Raising a lower bound a few operators at a time: 6 electrons in 6 orbitals of cyclopentadienone with its O–C2 bond stretched to 2.30 Å

Cyclopentadienone (C₅H₄O, SMILES O=C1C=CC=C1, with its heavy atoms numbered from the left), with its O–C2 bond stretched from 1.20 to 2.30 Å. Bond lengths in Å: C5–C6 1.33; C2–C6 1.50. We keep 6 electrons in 6 atom-centred combinations of RHF/6-31G orbitals, and freeze the other 36. They are 1 = p(O→C2), 2 = sp(C2→O), 3 = sp(C2→C6), 4 = sp(C6→C2), 5 = px(C5), 6 = px(C6).

Let a_p and b_p remove an up and a down electron from orbital p, and E_pq = a_p†a_q + b_p†b_q. Then H = Σ h_pq E_pq + ½ Σ (pq|rs) (E_pq E_rs − δ_qr E_ps) is defined by these rounded integrals, with h_pq = h_qp and (pq|rs) = (qp|rs) = (rs|pq). Any others are set to zero. That can drop small repulsion integrals, apart from their mean field, which we add to h. With that and the rounding, this H is only a model of the active space. Energies are in millihartree.
h11 = −1198, h22 = −2409, h33 = −2624, h44 = −2499, h55 = −1626, h66 = −2206, h12 = −98, h13 = −1, h14 = −8, h23 = −153, h24 = −11, h34 = −486, h56 = −141
(11|11) = 803, (11|22) = 301, (11|33) = 226, (11|44) = 173, (11|55) = 120, (11|66) = 157, (22|22) = 686, (22|33) = 565, (22|44) = 336, (22|55) = 195, (22|66) = 276, (33|33) = 808, (33|44) = 498, (33|55) = 248, (33|66) = 377, (44|44) = 805, (44|55) = 320, (44|66) = 604, (55|55) = 607, (55|66) = 328, (66|66) = 598
(12|12) = 5, (23|23) = 48, (24|24) = 9, (26|26) = 2, (34|34) = 14, (36|36) = 6, (46|46) = 67, (56|56) = 6
(11|12) = −25, (11|14) = −2, (11|23) = −4, (11|24) = 12, (11|34) = −3, (22|13) = −2, (22|23) = 6, (22|24) = 26, (22|34) = −10, (22|56) = 3, (33|12) = −7, (33|13) = 8, (33|23) = 34, (33|24) = −2, (33|34) = 19, (44|13) = 5, (44|14) = −5, (44|23) = 27, (44|24) = −46, (44|34) = 18, (44|56) = −19, (55|13) = 2, (55|24) = −17, (55|56) = −18, (66|13) = 4, (66|14) = −3, (66|23) = 21, (66|24) = −32, (66|34) = 2, (66|56) = −15
(12|23) = −2, (13|23) = −2, (23|24) = −7, (23|34) = 6, (24|34) = −3, (24|56) = 2, (25|46) = 2, (26|46) = −5, (35|36) = 2, (35|46) = 3, (36|46) = 7, (45|46) = −5

E₀ is the lowest energy of this finite-basis H for 6 electrons with total spin 0. ⟨H⟩ is linear in the moments γ_pq = ⟨E_pq⟩ and Γ(pq|rs) = ⟨E_pq E_rs⟩ − δ_qr γ_ps, the spin-free one- and two-electron reduced density matrices (RDMs). As H is real, we can take the state to be real, with γ_pq = γ_qp and Γ(pq|rs) = Γ(rs|pq) = Γ(qp|sr). Minimizing ⟨H⟩ over all values of the moments that meet a chosen set of necessary conditions is a semidefinite program, and gives a lower bound (the variational 2-RDM method, or bootstrap).

Our operators are the excitations E_pq, the triplet excitations M_pq = √6 b_p†a_q, the singlet pairs S_pq = b_q a_p + b_p a_q, the triplet pairs T_pq = √6 a_q a_p, the hole pairs S† and T†, and c_p = √2 a_p and c†. The square roots only clear fractions. Averaging a state over all directions of its spin leaves γ and Γ unchanged, so we always do so, for trial states too. Then γ and Γ determine the averages of our operators' products. Normal ordering gives
⟨E_pq†E_rs⟩ = δ_pr γ_qs + Γ(qp|rs)
⟨M_pq†M_rs⟩ = 3δ_pr γ_qs − Γ(qp|rs) − 2Γ(qs|rp)
⟨S_pq†S_rs⟩ = Γ(pr|qs) + Γ(ps|qr)
⟨T_pq†T_rs⟩ = Γ(pr|qs) − Γ(ps|qr)
For holes, add 2δ_pq w_rs + 2δ_rs w_pq − δ_ps w_rq − δ_rq w_ps to each Γ(pq|rs), where w = δ − γ.

The N-representability conditions that we impose are:
- Sum rules, two for the number of electrons and one for the total spin: Σ γ_pp = 6, Σ_r Γ(pq|rr) = 5γ_pq and Σ_r Γ(pr|rq) = −γ_pq.
- Box bounds: 0 ≤ γ_pp ≤ 2, 0 ≤ Γ(pp|qq) ≤ 4, and any other γ is within ±1 and Γ within ±2.
- ⟨A†A⟩ ≥ 0 for each single operator A above.
- The square O†O has ⟨O†O⟩ ≥ 0 for every real combination O of the operators in a chosen basis, so that their moment matrix ⟨A†B⟩ is positive semidefinite. It has a block for each type of operator, and the constant 1 counts as type E. Complete blocks give the P (S, T), Q (S†, T†) and G (E, M) conditions.

This H is small enough to diagonalize, so we do that first. To make a trial state, we take the main kets of the exact lowest state, and optimize and round their amplitudes. This trial state, which we don't normalize, gives an upper bound. In its kets, pq creates the singlet pair a_p†b_q† + a_q†b_p†, and pp creates a_p†b_p†.
ψ = 100|22 34 56⟩ + 85|22 44 56⟩ + 81|22 33 56⟩ + 74|22 34 66⟩ + 66|22 33 66⟩ + 60|22 44 66⟩ + 59|22 34 55⟩ + 57|22 44 55⟩ + 48|12 34 56⟩ + 45|22 33 55⟩ + 43|12 33 56⟩ + 37|12 33 66⟩ + 37|12 34 66⟩ + 36|12 44 56⟩ + 27|12 44 66⟩ + 26|12 34 55⟩ + 23|12 44 55⟩ + 22|12 33 55⟩ + 9|11 33 56⟩ + 9|11 34 56⟩ + 8|11 33 66⟩ − 8|14 22 56⟩ + 7|11 34 66⟩ − 7|13 22 56⟩ − 7|14 22 66⟩ + 6|11 44 56⟩ − 6|13 22 66⟩ + 5|11 33 55⟩ + 5|11 34 55⟩ + 5|11 44 66⟩ − 5|14 22 55⟩ + 5|22 35 46⟩ + 4|11 44 55⟩ − 4|23 44 66⟩ − 3|13 22 55⟩ − 3|23 44 56⟩ − 3|33 44 56⟩ + 2|12 35 46⟩ − 2|13 44 66⟩ + 2|24 33 66⟩ + |11 23 56⟩ + |11 24 56⟩ − |13 44 56⟩ + |14 23 56⟩
Its energy is U ≈ −9199.408, and its correlation energy, counted from the determinant of its most occupied natural orbitals, is 53. The orbitals hold 0.33, 1.68, 1.01, 0.99, 0.92 and 1.08 electrons, each rounded separately. By the gap we mean U minus the lower bound, and by a gain or loss a rise or fall of the lower bound. We also solve with complete blocks beforehand, and use that bound and E₀ to judge our progress and decide when to stop.

We start from 36 operators, and add 35 by a quick search that, after each solve, takes the candidate with the highest estimated gain per operator. That gives this basis:
Complete blocks: S, T
Block E: E11, E21, E22, E23, E24, E33, E34, E43, E44, E55, E66
Block M: M25, M31, M35, M41, M45
Block S†: all but S11†, S14†, S15†, S16† and S26†
Block T†: T26†, T45†, T46†
The bound is then −9229.22.

At each step we look for single operators or small groups that would rule out the current minimizer, and shortlist them, mainly by cheap estimates that use ψ. We try each candidate by solving again, and keep the one that raises the bound most per operator. Those that we show or work through are picked afterwards: the winner, and a sample that favours large gains and violations. Choices are made before rounding, and ties or very near ties are broken arbitrarily. Gains, losses and computed bounds follow from the rounded gaps, so a very small gain or loss shows as zero. Moments, matrix entries, weights and other diagnostics are each rounded from unrounded values, so they can disagree in the last digits, or show as zero when small. Numbers are computed in floating point unless they are called proved. Proved bounds are rounded outwards, and the windows between them come from the printed numbers, as do percentages. By the minimizer we mean the optimal moments, taken near their analytic centre if they aren't unique.

The dual solution is a certificate: it writes ⟨H⟩ as the bound plus nonnegative terms, such as weighted squares. A term's slack is its value in ψ, so the slacks add up to the gap and show where the bound, or ψ, falls short. In a tight certificate, an operator's square can therefore have a large weight only if the operator nearly annihilates ψ. A certificate's split into squares isn't unique, so squares that we quote in different places can come from different splits. If a square averages to −v at the minimizer, forcing it up to zero should raise the bound by about kv²/2, where k is its stiffness. A new operator often gains more than that, since it allows other squares too. One extra solve gives the stiffness of every square: 1/k = gᵀ(∇²Φ)⁻¹g, where g is the gradient of that average with respect to the independent moments, and Φ = −μ Σ log det is the interior-point solver's barrier, summed over the blocks and scalar inequalities, at the central path's point with μ = gap/200.

Step 1. The gap is 29.81. We try 29 candidates, and show 9.
Slack in each block or other part of the certificate, leaving out any that rounds to zero: single operators 0.1, E 8.7, M 1.4, S 8.5, S† 4.6, T 5.9, T† 0.6.
Terms with most slack, taking at most one from each block: the square of E11 − 0.97 E44 + 0.66 E21 − 0.49 E34 + … with weight 47 has 4.4; the square of T46 − 0.97 T45 − 0.17 T35 − 0.12 T26 + … with weight 10 has 2.9; the square of S34 − 0.74 S44 − 0.61 S33 + 0.27 S56 + … with weight 76 has 2.7.
The off-diagonal moments that lower the minimizer's energy most, relative to ψ, are γ23 = 0.06 (0.01 in ψ; coefficient −306 in ⟨H⟩, counting every term with this moment), Γ(24|66) = 0.23 (0.05 in ψ; coefficient −64 in ⟨H⟩), γ12 = 0.736 (0.707 in ψ; coefficient −196 in ⟨H⟩) and Γ(24|44) = 0.062 (0.027 in ψ; coefficient −92 in ⟨H⟩).
add | lowest eigenvector of the enlarged matrix | eigenvalue −v | eigenvector's square in ψ | k | kv²/2 | gain
E12 | 0.5 E33 − 0.5 E11 − 0.4 E66 + 0.2 E12 + … | −0.041 | 0.016 | 1400 | 1.2 | 2.84
E14 | 0.5 E24 + 0.5 E14 + 0.4 E23 − 0.3 E22 + … | −0.10 | 0.034 | 290 | 1.5 | 2.09
E31 | 0.5 E22 − 0.4 E66 − 0.4 E44 − 0.4 E31 + … | −0.025 | 0.031 | 610 | 0.19 | 0.93
E41 | 0.7 E22 − 0.4 E41 − 0.3 E21 + 0.3 E11 + … | −0.022 | 0.036 | 810 | 0.20 | 0.64
M16 | 0.6 M25 + 0.6 M45 + 0.5 M35 + 0.2 M16 | −0.051 | 0.034 | 120 | 0.16 | 0.32
S14† | 0.6 S14† + 0.5 S24† + 0.4 S44† + 0.4 S13† + … | −0.14 | 0.016 | 110 | 1.1 | 2.71
S26† | 0.6 S26† + 0.5 S36† + 0.5 S46† + 0.3 S25† + … | −0.17 | 0.014 | 110 | 1.6 | 2.47
T15† | 0.6 T26† − 0.5 T46† − 0.5 T45† − 0.2 T15† | −0.12 | 0.11 | 66 | 0.48 | 0.32
T35† | 0.6 T45† + 0.6 T35† − 0.5 T26† + 0.07 T46† | −0.23 | 0.082 | 7.0 | 0.19 | 0.24
We keep E12, which moves an electron from sp(C2→O) to p(O→C2). The operator E12 − 2.3 E11 takes an electron from the antibonding combination of sp(C2→O) and p(O→C2), φ2 − 2.3φ1 (where φ_p is orbital p), which holds only 0.02 electrons. So its square averages to only 0.24 in ψ, against 2.0 for E12 alone. The new certificate has E12 in the square of E11 − 0.61 E33 + 0.58 E21 − 0.2 E12 + …, with weight 80, and its cross terms with E12 supply −33 of the coefficient −196 of γ12 in ⟨H⟩.

Step 2. The gap is 26.97. We try 30 candidates, and show 10.
(a) The minimizer has Γ(23|56) = −0.05 (0.00 in ψ; coefficient 0 in ⟨H⟩) and Γ(22|55) = 1.47 (1.55 in ψ). For A = S46†, B = S36†, C = S25† and D = S15†,
⟨A†A⟩ = 2 − γ44 − γ66 + Γ(44|66) + Γ(46|64) = 0.388
⟨A†B⟩ = −γ34 + Γ(34|66) + Γ(36|64) = −0.440, ⟨B†B⟩ = 2 − γ33 − γ66 + Γ(33|66) + Γ(36|63) = 0.500
⟨A†C⟩ = Γ(24|56) + Γ(26|54) = 0.027, ⟨B†C⟩ = Γ(23|56) + Γ(26|53) = −0.033, ⟨C†C⟩ = 2 − γ22 − γ55 + Γ(22|55) + Γ(25|52) = 0.217
⟨A†D⟩ = Γ(14|56) + Γ(16|54) = −0.036, ⟨B†D⟩ = Γ(13|56) + Γ(16|53) = −0.069, ⟨C†D⟩ = −γ12 + Γ(12|55) + Γ(15|52) = −0.394, ⟨D†D⟩ = 2 − γ11 − γ55 + Γ(11|55) + Γ(15|51) = 0.85
So O = A + 0.9B + 0.8C + 0.5D has ⟨O†O⟩ = −0.065, against 0.038 in ψ.
Adding S15† would give the enlarged matrix the lowest eigenvalue −0.025, whose eigenvector's square has stiffness 170, which suggests a gain of 0.05. It gains 0.17.
(b) The minimizer has Γ(26|64) = −0.23 (−0.03 in ψ; coefficient −10 in ⟨H⟩) and Γ(26|63) = −0.18 (−0.01 in ψ; coefficient 0 in ⟨H⟩). For A = S26†, B = S46† and C = S36†,
⟨A†A⟩ = 2 − γ22 − γ66 + Γ(22|66) + Γ(26|62) = 0.12
⟨A†B⟩ = −γ24 + Γ(24|66) + Γ(26|64) = −0.12, ⟨B†B⟩ = 2 − γ44 − γ66 + Γ(44|66) + Γ(46|64) = 0.39
⟨A†C⟩ = −γ23 + Γ(23|66) + Γ(26|63) = −0.13, ⟨B†C⟩ = −γ34 + Γ(34|66) + Γ(36|64) = −0.44, ⟨C†C⟩ = 2 − γ33 − γ66 + Γ(33|66) + Γ(36|63) = 0.50
So O = A + B + 0.9C has ⟨O†O⟩ = −0.35, against 0.11 in ψ.
Adding S26† would give eigenvalue −0.17 and stiffness 110, so we expect 1.6. It gains 2.49.
Gains from other candidates: E14 → 2.05; E41 → 0.49; E42 → 1.40; E65 → 2.17; M46 → 0.96; S14† → 1.81; T25† → 0.53; T35† → 0.19.
We keep S26†, which puts a singlet pair into sp(C2→O) and px(C6). The operator S26† + 0.9 S25† puts an electron into the bonding combination of px(C6) and px(C5), φ6 + 0.9φ5, which already holds 1.93 electrons. So its square averages to only 0.022 in ψ, against 0.14 for S26† alone. The new certificate has S26† in the square of S36† + 0.68 S46† + 0.68 S26† + 0.43 S25† + …, with weight 17, and its cross terms with S26† supply 23 of the coefficient 42 of Γ(23|66) in ⟨H⟩.

Step 3. The gap is 24.48. We try 31 candidates, and show 8.
The minimizer has Γ(24|65) = 0.23 (0.03 in ψ; coefficient 4 in ⟨H⟩) and Γ(25|64) = −0.20 (−0.02 in ψ; coefficient 4 in ⟨H⟩). For A = T26†, B = T45†, C = T46† and D = T15†,
⟨A†A⟩ = 6 − 3γ22 − 3γ66 + Γ(22|66) − Γ(26|62) = 0.60
⟨A†B⟩ = Γ(24|65) − Γ(25|64) = 0.42, ⟨B†B⟩ = 6 − 3γ44 − 3γ55 + Γ(44|55) − Γ(45|54) = 1.69
⟨A†C⟩ = −3γ24 + Γ(24|66) − Γ(26|64) = 0.01, ⟨B†C⟩ = −3γ56 + Γ(44|56) − Γ(45|64) = −1.33, ⟨C†C⟩ = 6 − 3γ44 − 3γ66 + Γ(44|66) − Γ(46|64) = 1.34
⟨A†D⟩ = Γ(12|56) − Γ(16|52) = 0.98, ⟨B†D⟩ = −3γ14 + Γ(14|55) − Γ(15|54) = 0.13, ⟨C†D⟩ = Γ(14|56) − Γ(16|54) = −0.11, ⟨D†D⟩ = 6 − 3γ11 − 3γ55 + Γ(11|55) − Γ(15|51) = 2.55
So O = A − 0.8B − 0.8C − 0.4D has ⟨O†O⟩ = −0.21, against 0.26 in ψ.
Adding T15† would give eigenvalue −0.091 and stiffness 18, so we expect 0.07. It gains 0.04.
Other candidates:
add | eigenvector | −v | in ψ | k | kv²/2 | gain
E14 | 0.5 E23 + 0.4 E14 + 0.4 E24 + 0.4 E21 + … | −0.073 | 0.017 | 360 | 1.0 | 1.74
E25, E35, E46 | 0.6 E35 + 0.6 E46 + 0.5 E25 | −0.10 | 0.042 | 140 | 0.70 | 0.58
E31, E41, E65 | 0.5 E66 + 0.5 E41 + 0.4 E31 − 0.4 E22 + … | −0.16 | 0.030 | 94 | 1.2 | 5.17
E56 | 0.6 E24 − 0.5 E66 − 0.4 E56 + 0.3 E21 + … | −0.086 | 0.067 | 130 | 0.48 | 0.53
E65 | 0.5 E66 − 0.5 E65 + 0.3 E44 − 0.3 E22 + … | −0.092 | 0.045 | 270 | 1.1 | 2.03
S14† | 0.6 S14† + 0.5 S22† + 0.4 S13† + 0.2 S24† + … | −0.10 | 0.015 | 140 | 0.70 | 1.22
T25†, T35† | 0.6 T26† − 0.5 T35† − 0.5 T45† + 0.4 T25† + … | −0.27 | 0.040 | 6.1 | 0.22 | 0.37
We keep E65, which moves an electron from px(C5) to px(C6). The operator E65 − 0.9 E66 takes an electron from the antibonding combination of px(C5) and px(C6), φ5 − 0.9φ6, which holds only 0.07 electrons. So its square averages to only 0.19 in ψ, against 1.6 for E65 alone. The new certificate has E65 in the square of E44 − 0.81 E65 + 0.73 E66 − 0.73 E55 + …, with weight 18, and its cross terms with E65 supply −29 of the coefficient −38 of Γ(44|56) in ⟨H⟩.

Step 4. The gap is 22.45. We try 29 candidates, and show 11.
(a) The minimizer has Γ(23|65) = 0.32 (0.02 in ψ; coefficient 0 in ⟨H⟩) and Γ(25|63) = −0.30 (−0.01 in ψ; coefficient 0 in ⟨H⟩). For A = T26†, B = T35† and C = T45†,
⟨A†A⟩ = 6 − 3γ22 − 3γ66 + Γ(22|66) − Γ(26|62) = 0.54
⟨A†B⟩ = Γ(23|65) − Γ(25|63) = 0.62, ⟨B†B⟩ = 6 − 3γ33 − 3γ55 + Γ(33|55) − Γ(35|53) = 1.64
⟨A†C⟩ = Γ(24|65) − Γ(25|64) = 0.38, ⟨B†C⟩ = −3γ34 + Γ(34|55) − Γ(35|54) = −1.61, ⟨C†C⟩ = 6 − 3γ44 − 3γ55 + Γ(44|55) − Γ(45|54) = 1.64
So O = A − B − 0.9C has ⟨O†O⟩ = −1.3, against 0.35 in ψ.
Adding T35† would give eigenvalue −0.47 and stiffness 6.7, so we expect 0.74. It gains 0.98.
(b) The minimizer has Γ(33|56) = 0.88 (0.93 in ψ; coefficient 0 in ⟨H⟩) and Γ(34|55) = 0.868 (0.901 in ψ; coefficient 0 in ⟨H⟩). For A = E33, B = E55, C = E34 and D = E56,
⟨A†A⟩ = γ33 + Γ(33|33) = 1.403
⟨A†B⟩ = Γ(33|55) = 0.919, ⟨B†B⟩ = γ55 + Γ(55|55) = 1.164
⟨A†C⟩ = γ34 + Γ(33|34) = 1.453, ⟨B†C⟩ = Γ(34|55) = 0.868, ⟨C†C⟩ = γ44 + Γ(34|43) = 1.609
⟨A†D⟩ = Γ(33|56) = 0.884, ⟨B†D⟩ = γ56 + Γ(55|56) = 1.348, ⟨C†D⟩ = Γ(34|65) = 0.990, ⟨D†D⟩ = γ66 + Γ(56|65) = 1.78
So O = A − 0.9B − 0.8C + 0.6D has ⟨O†O⟩ = −0.058, against 0.090 in ψ.
Adding E56 would give eigenvalue −0.12 and stiffness 120, so we expect 0.86. It gains 5.26.
Gains from other candidates: E14 → 2.20; E14 and E56 → 6.58; E32 and E42 → 4.93; M21 → 0.97; M26 → 0.51; S14† → 1.18; T15† → 0.20; T16† → 0.25; T36† → 0.78.
We keep E56, which moves an electron from px(C6) to px(C5). The operator E56 − 1.1 E55 takes an electron from the antibonding combination of px(C6) and px(C5), φ6 − 1.1φ5, which holds only 0.07 electrons. So its square averages to only 0.24 in ψ, against 1.8 for E56 alone. The new certificate has E56 in the square of E55 − 0.65 E66 + 0.63 E65 − 0.5 E56 + …, with weight 104, and its cross terms with E56 supply −104 of the coefficient −282 of γ56 in ⟨H⟩.

Step 5. The gap is 17.19. We try 31 candidates, and show 10.
Terms with most slack: the square of E33 − 0.87 E44 − 0.84 E34 + 0.65 E22 + … with weight 78 has 2.1; the square of S46 − 0.9 S36 − 0.44 S35 + 0.41 S45 + … with weight 57 has 1.7; the square of S46† − 0.95 S35† + 0.83 S36† − 0.8 S45† + … with weight 31 has 1.3.
(a) The minimizer has Γ(23|55) = 0.10 (0.02 in ψ; coefficient 0 in ⟨H⟩) and Γ(23|56) = −0.08 (0.00 in ψ; coefficient 0 in ⟨H⟩). For A = E32, B = E42, C = E55 and D = E56,
⟨A†A⟩ = γ22 + Γ(23|32) = 0.804
⟨A†B⟩ = Γ(23|42) = −0.794, ⟨B†B⟩ = γ22 + Γ(24|42) = 0.853
⟨A†C⟩ = Γ(23|55) = 0.104, ⟨B†C⟩ = Γ(24|55) = 0.061, ⟨C†C⟩ = γ55 + Γ(55|55) = 1.159
⟨A†D⟩ = Γ(23|56) = −0.076, ⟨B†D⟩ = Γ(24|56) = 0.104, ⟨C†D⟩ = γ56 + Γ(55|56) = 1.327, ⟨D†D⟩ = γ66 + Γ(56|65) = 1.75
So O = A + 0.9B − 0.8C + 0.6D has ⟨O†O⟩ = −0.070, against 0.12 in ψ.
Adding E32 and E42 would give eigenvalue −0.092 and stiffness 180, so we expect 0.76. They gain 4.74, and separately they gain 1.41 and 1.05.
(b) The minimizer has γ11 = 0.37 (0.33 in ψ) and Γ(14|41) = −0.21 (−0.15 in ψ; coefficient 0 in ⟨H⟩). For A = S14†, B = S13† and C = S12†,
⟨A†A⟩ = 2 − γ11 − γ44 + Γ(11|44) + Γ(14|41) = 0.764
⟨A†B⟩ = −γ34 + Γ(11|34) + Γ(13|41) = −0.810, ⟨B†B⟩ = 2 − γ11 − γ33 + Γ(11|33) + Γ(13|31) = 0.839
⟨A†C⟩ = −γ24 + Γ(11|24) + Γ(12|41) = −0.12, ⟨B†C⟩ = −γ23 + Γ(11|23) + Γ(12|31) = −0.07, ⟨C†C⟩ = 2 − γ11 − γ22 + Γ(11|22) + Γ(12|21) = 0.71
So O = A + 0.9B + 0.3C has ⟨O†O⟩ = −0.060, against 0.040 in ψ.
Adding S14† would give eigenvalue −0.067 and stiffness 250, so we expect 0.56. It gains 0.96.
Gains from other candidates: E14 → 1.32; E31 → 0.93; E32 → 1.41; E42 → 1.05; M14, M33 and M44 → 1.54; M21 → 0.01; M33 and M44 → 1.16; T25† and T35† → 0.25.
We keep E32 and E42. The operator E42 + E32 puts an electron into the bonding combination of sp(C6→C2) and sp(C2→C6), φ4 + φ3, which already holds 1.98 electrons. So its square averages to only 0.036 in ψ, against 0.84 for E42 alone. The new certificate has E42 in the square of E66 + 0.85 E55 − 0.71 E22 − 0.52 E42 − 0.5 E32 + …, with weight 38, and its cross terms with E42 supply −39 of the coefficient −64 of Γ(24|66) in ⟨H⟩.

Step 6. The gap is 12.45. We try 18 candidates, and show 7.
Slack by part: single operators 0.8, E 2.8, S 4.7, S† 3.3, T 0.9.
Off the diagonal, the energy is lowered most by γ23 = 0.026 (0.014 in ψ; coefficient −306 in ⟨H⟩), γ12 = 0.721 (0.707 in ψ; coefficient −196 in ⟨H⟩), Γ(24|66) = 0.086 (0.053 in ψ; coefficient −64 in ⟨H⟩) and Γ(46|64) = −0.578 (−0.550 in ψ; coefficient 67 in ⟨H⟩).
add | eigenvector | −v | in ψ | k | kv²/2 | gain
E31 | 0.7 E31 + 0.5 E55 + 0.3 E66 − 0.2 E22 + … | −0.075 | 0.017 | 200 | 0.56 | 0.78
E31, E41 | 0.6 E41 + 0.6 E31 + 0.4 E55 − 0.2 E22 + … | −0.12 | 0.018 | 84 | 0.60 | 2.42
E41 | 0.8 E41 + 0.4 E55 + 0.3 E32 + 0.2 E65 + … | −0.075 | 0.016 | 200 | 0.56 | 1.16
M11, M21 | M21 + 0.2 M11 + 0.1 M31 + 0.1 M41 | −0.015 | 0.0013 | 1900 | 0.21 | 0.35
M16 | 0.7 M45 + 0.6 M35 − 0.4 M25 − 0.2 M16 | −0.027 | 0.053 | 58 | 0.02 | 0.03
S11† | 0.6 S12† − 0.6 S23† + 0.3 S11† − 0.3 S24† + … | −0.062 | 0.0044 | 220 | 0.42 | 0.55
T24†, T34† | T34† + 0.2 T24† | −0.032 | 0.0043 | 3200 | 1.6 | 1.66
We keep E31 and E41. To see why E41 and E32 go together, note that E41|12 33 56⟩ = −E32|22 34 56⟩. These kets have amplitudes 43 and 100 in ψ, so they cancel in E41 + 0.43 E32. Its square averages to 0.020 in ψ, against 0.18 for E41 alone. The new certificate has E41 in the square of E41 − 0.43 E23 + 0.37 E32 + 0.34 E24 + …, with weight 42.

Step 7. The gap is 10.03. We try 13 candidates, and show 9.
Terms with most slack: the square of S46† + 0.83 S36† − 0.63 S35† − 0.53 S45† + … with weight 45 has 1.3; the square of S46 − 0.83 S36 − 0.49 S35 + 0.41 S45 + … with weight 45 has 1.2; the square of E33 − 0.83 E44 − 0.74 E34 + 0.7 E43 + … with weight 128 has 0.8.
(a) The minimizer has Γ(34|43) = 0.605 (0.572 in ψ; coefficient 14 in ⟨H⟩), Γ(33|44) = 0.607 (0.576 in ψ), γ33 = 1.012, γ44 = 0.988, Γ(33|33) = 0.415 and Γ(44|44) = 0.389. For O = M33 + M44,
⟨O†O⟩ = [3γ33 − 3Γ(33|33)] + [3γ44 − 3Γ(44|44)] − 2[Γ(33|44) + 2Γ(34|43)] = 1.791 + 1.797 − 3.634 = −0.046, against 0.022 in ψ.
Adding M33 and M44 would give eigenvalue −0.022 and stiffness 2900, so we expect 0.70. They gain 0.66, though neither helps alone.
(b) The minimizer has Γ(15|52) = −0.37 (−0.32 in ψ; coefficient 0 in ⟨H⟩) and Γ(23|56) = −0.021 (0.003 in ψ; coefficient 0 in ⟨H⟩). For A = S46†, B = S25†, C = S36† and D = S15†,
⟨A†A⟩ = 2 − γ44 − γ66 + Γ(44|66) + Γ(46|64) = 0.386
⟨A†B⟩ = Γ(24|56) + Γ(26|54) = 0.032, ⟨B†B⟩ = 2 − γ22 − γ55 + Γ(22|55) + Γ(25|52) = 0.24
⟨A†C⟩ = −γ34 + Γ(34|66) + Γ(36|64) = −0.450, ⟨B†C⟩ = Γ(23|56) + Γ(26|53) = −0.019, ⟨C†C⟩ = 2 − γ33 − γ66 + Γ(33|66) + Γ(36|63) = 0.53
⟨A†D⟩ = Γ(14|56) + Γ(16|54) = −0.058, ⟨B†D⟩ = −γ12 + Γ(12|55) + Γ(15|52) = −0.441, ⟨C†D⟩ = Γ(13|56) + Γ(16|53) = −0.087, ⟨D†D⟩ = 2 − γ11 − γ55 + Γ(11|55) + Γ(15|51) = 0.84
So O = A + 0.9B + 0.9C + 0.6D has ⟨O†O⟩ = −0.11, against 0.055 in ψ.
Adding S15† would give eigenvalue −0.059 and stiffness 62, so we expect 0.11. It gains 0.14.
(c) The minimizer has Γ(25|62) = −0.738 (−0.78 in ψ; coefficient 0 in ⟨H⟩), Γ(26|62) = −0.939 (−0.90 in ψ; coefficient 2 in ⟨H⟩), γ55 = 0.919, γ56 = 0.925, γ66 = 1.078 and Γ(25|52) = −0.722. For O = E26 − 0.9 E25,
⟨O†O⟩ = [γ66 + Γ(26|62)] + 0.81[γ55 + Γ(25|52)] − 1.8[γ56 + Γ(25|62)] = 0.139 + 0.160 − 0.337 = −0.038, against 0.029 in ψ.
Adding E25 and E26 would give eigenvalue −0.021 and stiffness 310, so we expect 0.07. They gain 0.06, though neither helps alone.
Gains from other candidates: E13 → 0.07; M15 → 0.00; S14† → 0.24; S16† → 0.13; T15†, T35† and T36† → 0.08; T35† and T36† → 0.07.
We keep M33 and M44. The sum M33 + M44 is √6 times the spin-lowering operator of sp(C2→C6) and sp(C6→C2) together, whose spins largely cancel: its square averages to 0.022 in ψ, against 1.7 for M44 alone. The new certificate has M44 in the square of M33 + 0.99 M44 + 0.04 M31 − 0.021 M41, with weight 28, and its cross terms with M44 supply −3.4 of the coefficient −16 of γ14 in ⟨H⟩.

Step 8. The gap is 9.37. We try 28 candidates, and show 10.
add | eigenvector | −v | in ψ | k | kv²/2 | gain
E14 | 0.5 E23 − 0.5 E66 + 0.4 E55 + 0.3 E14 + … | −0.012 | 0.0059 | 430 | 0.03 | 0.17
M14 | 0.7 M33 + 0.7 M44 − 0.06 M14 + … | −0.0085 | 0.0047 | 16000 | 0.58 | 0.51
M14, M55, M56 | 0.5 M56 − 0.5 M44 − 0.5 M33 − 0.4 M55 + … | −0.023 | 0.0064 | 800 | 0.21 | 0.77
M15 | 0.6 M45 + 0.6 M35 − 0.5 M25 − 0.3 M15 | −0.0061 | 0.028 | 230 | <0.01 | 0.01
M23 | 0.7 M33 + 0.7 M44 + 0.1 M23 + 0.03 M31 + … | −0.013 | 0.0039 | 12000 | 1.0 | 0.82
M24 | 0.7 M33 + 0.7 M44 + 0.2 M24 + 0.08 M31 + … | −0.012 | 0.0047 | 14000 | 1.0 | 0.77
M34, M55, M56 | 0.6 M34 + 0.5 M56 − 0.5 M33 − 0.4 M55 + … | −0.036 | 0.0086 | 270 | 0.17 | 1.06
S11† | 0.6 S12† − 0.5 S24† + 0.3 S55† + 0.3 S11† + … | −0.0092 | 0.0043 | 410 | 0.02 | 0.07
S15† | 0.5 S25† + 0.4 S15† + 0.4 S35† + 0.4 S46† + … | −0.069 | 0.018 | 72 | 0.17 | 0.22
T23†, T24†, T56† | 0.8 T56† + 0.5 T23† + 0.5 T24† | −0.032 | 0.0042 | 30 | 0.02 | 0.02
We keep M23, which moves an electron from sp(C2→C6) to sp(C2→O) and flips its spin. The new certificate has M23 in the square of M33 + M44 + 0.16 M23 + 0.04 M31 + …, with weight 52, and its cross terms with M23 supply −1.8 of the coefficient −4 of Γ(13|23) in ⟨H⟩.

Step 9. The gap is 8.55. We try 25 candidates, and show 9.
(a) The minimizer has Γ(35|64) = −0.41 (−0.46 in ψ; coefficient 6 in ⟨H⟩) and Γ(34|65) = 0.980 (0.948 in ψ; coefficient 0 in ⟨H⟩). For A = M34, B = M56, C = M33 and D = M55,
⟨A†A⟩ = 3γ44 − 2Γ(33|44) − Γ(34|43) = 1.190
⟨A†B⟩ = −Γ(34|65) − 2Γ(35|64) = −0.161, ⟨B†B⟩ = 3γ66 − 2Γ(55|66) − Γ(56|65) = 1.222
⟨A†C⟩ = 3γ34 − 3Γ(33|34) = 1.445, ⟨B†C⟩ = −Γ(33|56) − 2Γ(35|63) = 0.021, ⟨C†C⟩ = 3γ33 − 3Γ(33|33) = 1.77
⟨A†D⟩ = −Γ(34|55) − 2Γ(35|54) = −0.003, ⟨B†D⟩ = 3γ56 − 3Γ(55|56) = 1.569, ⟨C†D⟩ = −Γ(33|55) − 2Γ(35|53) = 0.174, ⟨D†D⟩ = 3γ55 − 3Γ(55|55) = 2.02
So O = A + B − 0.7C − 0.7D has ⟨O†O⟩ = −0.13, against 0.041 in ψ.
Adding M34, M55 and M56 would give eigenvalue −0.050 and stiffness 360, so we expect 0.45. They gain 0.81, and separately they gain 0.04, 0.00 and 0.00.
(b) The minimizer has Γ(46|64) = −0.61 (−0.55 in ψ; coefficient 67 in ⟨H⟩). For A = S46†, B = S36† and C = S15†,
⟨A†A⟩ = 2 − γ44 − γ66 + Γ(44|66) + Γ(46|64) = 0.361
⟨A†B⟩ = −γ34 + Γ(34|66) + Γ(36|64) = −0.449, ⟨B†B⟩ = 2 − γ33 − γ66 + Γ(33|66) + Γ(36|63) = 0.559
⟨A†C⟩ = Γ(14|56) + Γ(16|54) = −0.05, ⟨B†C⟩ = Γ(13|56) + Γ(16|53) = −0.09, ⟨C†C⟩ = 2 − γ11 − γ55 + Γ(11|55) + Γ(15|51) = 0.84
So O = A + 0.8B + 0.1C has ⟨O†O⟩ = −0.016, against 0.022 in ψ.
Adding S15† would give eigenvalue −0.064 and stiffness 74, so we expect 0.15. It gains 0.17.
Gains from other candidates: E13 → 0.07; E14 → 0.15; M34 and M56 → 0.40; M43 and M65 → 0.33; S11† → 0.06; S16† → 0.17; T12† and T56† → 0.03.
We keep M34, M55 and M56. Note that M56|22 34 66⟩ = M55|22 34 56⟩. These kets have amplitudes 74 and 100 in ψ, so they cancel in M56 − 0.74 M55. Its square averages to 0.009 in ψ, against 1.2 for M56 alone. The new certificate has M55 in the square of M56 − 0.82 M33 − 0.74 M55 + 0.63 M34 + …, with weight 12, and its cross terms with M55 supply −54 of the coefficient −282 of γ56 in ⟨H⟩.

Step 10. The gap is 7.74. We try 38 candidates, and show 12.
(a) The minimizer has Γ(15|52) = −0.3778 (−0.32 in ψ; coefficient 0 in ⟨H⟩), γ55 = 0.9180, Γ(15|51) = −0.200, Γ(15|53) = −0.007, Γ(25|52) = −0.7243, Γ(25|53) = −0.024 and Γ(35|53) = −0.52. For O = E25 + 0.5 E15 + 0.1 E35,
⟨O†O⟩ = [γ55 + Γ(25|52)] + 0.25[γ55 + Γ(15|51)] + 0.01[γ55 + Γ(35|53)] + Γ(15|52) + 0.2Γ(25|53) + 0.1Γ(15|53) = 0.1937 + 0.1795 + 0.0040 − 0.3778 − 0.0048 − 0.0007 = −0.0061, against 0.021 in ψ.
Adding E15, E25 and E35 would give eigenvalue −0.0055 and stiffness 450, so we expect 0.01. They gain 0.01.
(b) The minimizer has Γ(23|56) = −0.028 (0.003 in ψ; coefficient 0 in ⟨H⟩) and Γ(15|53) = −0.01 (0.03 in ψ; coefficient 0 in ⟨H⟩). For A = M65, B = M23, C = M55 and D = M13,
⟨A†A⟩ = 3γ55 − 2Γ(55|66) − Γ(56|65) = 0.723
⟨A†B⟩ = −Γ(23|56) − 2Γ(26|53) = 0.031, ⟨B†B⟩ = 3γ33 − 2Γ(22|33) − Γ(23|32) = 0.60
⟨A†C⟩ = −3Γ(55|56) = −1.209, ⟨B†C⟩ = −Γ(23|55) − 2Γ(25|53) = 0.025, ⟨C†C⟩ = 3γ55 − 3Γ(55|55) = 2.03
⟨A†D⟩ = −Γ(13|56) − 2Γ(16|53) = 0.06, ⟨B†D⟩ = −2Γ(12|33) − Γ(13|32) = −1.16, ⟨C†D⟩ = −Γ(13|55) − 2Γ(15|53) = 0.06, ⟨D†D⟩ = 3γ33 − 2Γ(11|33) − Γ(13|31) = 2.43
So O = A − 0.8B + 0.6C − 0.4D has ⟨O†O⟩ = −0.12, against 0.036 in ψ.
Adding M13 and M65 would give eigenvalue −0.072 and stiffness 71, so we expect 0.18. They gain 0.42, and separately they gain 0.13 and 0.20.
Gains from other candidates: E14 → 0.13; M13 → 0.13; M14 → 0.10; M14, M24 and M65 → 0.44; M14 and M65 → 0.42; M16 and M26 → 0.03; M65 → 0.20; S11† → 0.05; S15† → 0.21; T12† and T56† → 0.04.
We keep M13 and M65. Note that M23|12 34 56⟩ = −M13|22 34 56⟩. These kets have amplitudes 48 and 100 in ψ, so they cancel in M23 + 0.48 M13. Its square averages to 0.042 in ψ, against 0.53 for M23 alone. The new certificate has M13 in the square of M44 + 0.81 M33 − 0.57 M55 + 0.36 M23 + 0.09 M13 + …, with weight 12, and its cross terms with M13 supply −0.81 of the coefficient −4 of Γ(13|32) in ⟨H⟩.

In tables, O combines the new operators, and perhaps some already in the basis, so that its square has a negative average at the minimizer.

Steps 11 to 16, showing only what we keep:
step | gap | add | O | ⟨O†O⟩ | in ψ | gain
11 | 7.32 | M21 | M21 + M65 + 0.5 M55 | −0.17 | 0.060 | 0.29
12 | 7.03 | E14 | E23 − 0.5 E66 + 0.45 E65 + 0.44 E14 + 0.4 E55 − 0.25 E56 | −0.014 | 0.018 | 0.22
13 | 6.81 | M43 | M43 − 0.8 M44 − 0.7 M21 + 0.6 M65 + 0.4 M56 | −0.023 | 0.031 | 0.26
14 | 6.55 | E13 | E31 + 0.85 E14 − 0.6 E13 + 0.5 E24 − 0.49 E32 + 0.06 E34 | −0.0026 | 0.022 | 0.16
15 | 6.39 | M66 | M66 + 0.95 M55 − 0.8 M34 + 0.64 M33 | −0.014 | 0.014 | 0.17
16 | 6.22 | E35, E46, E53, E64 | E64 − 0.9 E35 + 0.9 E53 − 0.8 E46 | −0.072 | 0.084 | 0.56

With 25 operators added, the bound is −9205.07 and the gap is 5.66. We stop here to keep the program small.

To judge what completing one block would gain, we can add up kv²/2 over the negative eigenvectors that it would have at the last minimizer:
block | lowest eigenvalue | Σ kv²/2 | gain
E | −0.038 | 0.07 | 1.00
M | −0.10 | 0.13 | 0.38
S† | −0.069 | 0.05 | 0.09
T† | −0.052 | 0.05 | 0.11
Completing every block, which gives all of P, Q and G, would leave a gap of 4.21. Adding the T1 and T2 conditions as well, ⟨O†O + OO†⟩ ≥ 0 for every cubic O, would leave 0.958.

The sum-of-squares certificate for the conditions that we chose, rounded to rational numbers and verified in exact arithmetic, proves E₀ ≥ −9205.07. These are some of its main squares:
weight | operator | slack
262 | E33 − 0.51 E34 + 0.47 E43 − 0.43 E55 + … | 0.3
153 | E44 − 0.46 E11 + 0.44 E34 − 0.4 E55 + … | 0.3
117 | E55 − 0.43 E11 + 0.42 E65 − 0.41 E22 + … | 0.3
97 | M33 − 0.49 M34 + 0.34 M44 + 0.31 M43 + … | 0.4
46 | S34 − 0.61 S44 − 0.59 S33 − 0.16 S66 + … | 0.3
30 | M44 − 0.59 M43 + 0.57 M34 + 0.2 M21 + … | 0.1

With the trial state, we have proved −9205.07 ≤ E₀ ≤ −9199.40, a window of 5.67, or 11% of ψ's correlation energy. Our earlier diagonalization gave E₀ ≈ −9200.31, so the lower bound is off by 4.76 and the upper by 0.91.